A one-dimensional cluster ABC with contact forces

The real line holds one particle A of mass 5, one particle B of mass 1 and a fixed centre C. H = Σpᵢ²/2mᵢ + Σgᵢⱼδ(xᵢ − xⱼ) over three pairs (ħ = 1), where g(AB) = −4, g(AC) = −1 and g(BC) = 1. Is ABC stable, and where is the bottom E of its spectrum?

Decimal bounds, including those on the margin of stability, are rounded outwards (lower ones down, upper ones up). Percentages come from the printed bounds.

A pair of reduced mass μ has the cusp exp(−κ|x|), with κ = −μg: κ(AB) = 4 × 5/6 = 10/3, κ(AC) = 1 × 5 = 5 and κ(BC) = −1 × 1 = −1. So AB is bound at −½ × 10/3 × 4 = −20/3 and AC is bound at −½ × 5 × 1 = −5/2.

Share each particle's kinetic energy equally among its attractive pairs (two for A, one for B), which then have reduced masses μ(AB) = 10/11 and μ(AC) = 10. Dropping the BC repulsion leaves E ≥ −Σμg²/2 = −135/11 ≥ −12.2728.

Barta: E is at least the least Hψ/ψ of any positive ψ. The product ψ of the three cusps cancels every δ, and decays in each gap at the rate a = Σκ of the pairs spanning it. With vᵢ = −∂ᵢ ln ψ/mᵢ, the three orderings up to reflection have
ordering | a | v | Hψ/ψ = −Σ½mv² | probability
ABC | 25/3, 4 | −5/3, 13/3, 0 | −125/18 − 169/18 = −49/3 | 7/44
ACB | 25/3, 7/3 | −5/3, 0, 7/3 | −125/18 − 49/18 = −29/3 | 3/11
BAC | 7/3, 4 | −7/3, −1/3, 0 | −49/18 − 5/18 = −3 | 25/44
The least value, in ABC, proves E ≥ −49/3 ≥ −16.3334. The probabilities go as 1/Πa, and averaging gives E ≤ −229/33 ≤ −6.9393.

The v need not be a gradient. Squaring ∂ᵢ + mᵢvᵢ proves E ≥ −max Σ½mv² whenever the separation speeds of two neighbours, before and after their exchange, add up to at least −2g: 8 for AB, 2 for AC and −2 for BC. The centre C keeps v = 0. The optimum rounds to this, with v reversed and negated in mirror images.
ordering | v | Σ½mv²
ABC | −0.91, 3.46, 0 | 8.05605
ACB | −1.67, 0, 1.46 | 8.03805
BAC | −3.96, −0.33, 0 | 8.11305
In BAC, for instance, BA has 3.63 + 4.37 = 8 with ABC and AC has 0.33 + 1.67 = 2 with BCA. Hence E ≥ −8.11305.

For an upper bound, let the rate in a gap depend freely on the two groups that it separates: a = 7.3 for A–BC, 3 for B–AC and 3.9 for C–AB.
ordering | probability | v | Σ½mv² | contacts Σga
ABC | 0.2113 | −1.46, 3.4, 0 | 11.11 | −29.2 + 3.9 = −25.3
ACB | 0.2746 | −1.46, 0, 3 | 9.829 | −7.3 + 3 = −4.3
BAC | 0.5141 | −3, −0.18, 0 | 4.581 | −12 − 3.9 = −15.9
The unrounded entries give E ≤ −7.2984, and sums of 3, 8 and 24 such functions give −7.3657, −7.4622 and −7.4843 (0.49 s).

Against E ≤ −7.4843, relative gaps are 64% for shared kinetic energy, 118% for Barta and 7.9% for the unrounded v, whose bound is −8.0738 (5 ms). Dropping the BC repulsion lowers that to −9.504. Uncertified, the optimum's multipliers (and the trial state) give probability 0.396 (0.473) to BAC, 0.263 (0.296) to ACB and 0.341 (0.231) to ABC, while ⟨δ⟩ is 3.13 (3.08) for AB, 4.41 (4.14) for AC and 0.77 (1.51) for BC.

Thresholds are −20/3 for C + AB, −5/2 for B + AC and 0 for A + BC. So ABC is stable, by at least 0.8176 and at most 1.4072, against C + AB.